Sum-rule bounds on the π polarizability of 2-aminophenol

2-Aminophenol, C₆H₇NO, is the planar ring C(OH)–C(NH₂)–CH–CH–CH–CH, numbered 1 to 6 in that order, with O7 on C1 and N8 on C2. The ring atoms lie on a circle in the yz plane, with z pointing from its centre to C1 and numbers increasing from +z towards +y, and outside bonds are radial (120° angles within substituents, O–H turned towards the next ring atom). It has C1–C2 = 1.43, C2–C3 = 1.40, C3–C4 = 1.40, C4–C5 = 1.40, C5–C6 = 1.40, C6–C1 = 1.39, C1–O7 = 1.36, C2–N8 = 1.39, O–H = 0.97, N–H = 1.01 and C–H = 1.09 Å. Ĥ is the Coulomb Hamiltonian of 10 π electrons (48 more are frozen) in 8 orbitals: π₁² π₂² π₃² π₄² π₅² of Hartree–Fock (RHF) in cc-pVDZ, and the 3 virtual π combinations closest to the STO-3G space. Its rounded integrals define a finite-basis problem, not the continuum one. Energies are in Eh, with totals counted from E(RHF) = −360.604 Eh. The Fock levels are π₁ −0.589 (55% on O7), π₂ −0.505 (35% on N8), π₃ −0.439 (32% on N8), π₄ −0.318 (31% each on C3 and C6), π₅ −0.273 (22% on C5), π₆ 0.251 (28% each on C3 and C6), π₇ 0.260 (32% on C2) and π₈ 0.476 (17% each on C1 and C2). Percentages are uncertified weights of orbitals on atoms and, below, of vectors in excitations i → a of the RHF determinant (only the largest are listed).

ψ is the lowest of 1176 ¹A′ states (in Cs). An excited state n, at ω above it, has strength s = |⟨n|Z|ψ⟩|², where Z sums the electrons' coordinates. Bound α_zz = 2Σs/ω, and likewise α_yy, in atomic units, from the sums m_k = Σsωᵏ, which are expectation values in ψ, and a sharp floor under ω. Bounds are rounded outwards. Widths are taken from the printed bounds; other table entries, intermediate steps and diagnostics use unrounded values.

Z takes ψ into 1175 excited ¹A′ states, as 43% π₅ → π₆ and 40% π₄ → π₇. The lowest (45% π₅ → π₆) has ω ≥ Δ = 0.237. Both ψ and Δ come from an untimed diagonalization, and are then verified. The sums are m₀ = 5.39801, m₁ = 2.25075, m₂ = 0.971270 and m₃ = 0.444284. Putting every ω at Δ gives Unsöld's α_zz ≤ 2m₀/Δ = 10.796/0.237 ≈ 45.6. The mean is a₁ = m₁/m₀ = 0.41696, so by convexity α_zz ≥ 10.796/0.41696 ≈ 25.8. With the variance b₁² = m₂/m₀ − a₁² ≈ 0.00608, the worst case is a 2×2 matrix with elements a₁, b₁ and a* that has one level at Δ. That needs a* = 0.237 + 0.00608/(0.41696 − 0.237) ≈ 0.2708, so α_zz ≤ 10.796/(0.41696 − 0.00608/0.2708) ≈ 27.4. From m₃ the true element is a₂ ≈ 0.7813, and 10.796/(0.41696 − 0.00608/0.7813) ≈ 26.38 is a lower bound again. In general the sums through m_2k fix k Lanczos steps, and α_zz = 2m₀/(a₁ − b₁²/(a₂ − b₂²/…)). As the derivatives of 1/ω alternate in sign, this is too low when cut off after a_k (Gauss), and too high when closed by the a* that puts a pole at Δ (Radau):
k | a_k | b_k | a* | α_zz ≥ | ≤ | width/middle
1 | 0.4170 | 0.07795 | 0.2708 | 25.8 | 27.4 | 6.0%
2 | 0.7813 | 0.3047 | 0.4189 | 26.38 | 26.59 | 0.79%
3 | 0.9542 | 0.5213 | 0.7447 | 26.455 | 26.512 | 0.22%
4 | 1.260 | 0.5181 | 0.7575 | 26.480 | 26.497 | 0.064%
5 | 1.298 | 0.6534 | 1.026 | 26.4880 | 26.4930 | 0.019%

The 5 steps take 4 ms. At k = 2, Gauss puts the rounded strengths 5.180 at 0.401 and 0.218 at 0.797, and Radau 0.254 at 0.237, 5.062 at 0.417 and 0.082 at 0.963. The uncertified spectrum's main lines are 0.804 at 0.371 (21% π₃ → π₆), 2.37 at 0.400 (35% π₄ → π₆) and 1.28 at 0.410 (39% π₄ → π₆). Radau's pole at Δ gives 8.0% of its bound, but the real level only 2.4% of α_zz. The upper side has 46% of the unrounded slack. The oscillator strengths sum to 2m₁ = 4.50, against 10 active electrons.

Y takes ψ into 1175 excited ¹A′ states, as 50% π₅ → π₇ and 34% π₄ → π₆. The lowest (45% π₅ → π₆) has ω ≥ Δ = 0.237. Here m₀ = 5.347, so α_yy ≤ 10.69/0.237 ≈ 45.2, and then:
k | a_k | b_k | a* | α_yy ≥ | ≤ | width/middle
1 | 0.4142 | 0.07951 | 0.2727 | 25.8 | 27.4 | 6.0%
2 | 0.7850 | 0.2961 | 0.4082 | 26.33 | 26.53 | 0.76%
3 | 0.9842 | 0.4358 | 0.5667 | 26.397 | 26.440 | 0.16%

By each table's last row, the difference α_zz − α_yy lies in [0.0480, 0.0960], and its sign is settled at k = 3. At a frequency ν < 0.237, 2/ω becomes 1/(ω − ν) + 1/(ω + ν). At k = 5, the ν² coefficient of α_zz lies in [167.9, 169.0], and α_zz(ν) in:
ν | k = 1 | k = 2 | k = 5
0.071 | [26.6, 28.6] | [27.22, 27.53] | [27.364, 27.377]
0.14 | [29.1, 33.4] | [29.98, 30.82] | [30.292, 30.363]
0.21 | [34.6, 59.3] | [36.1, 42.7] | [37.2, 38.7]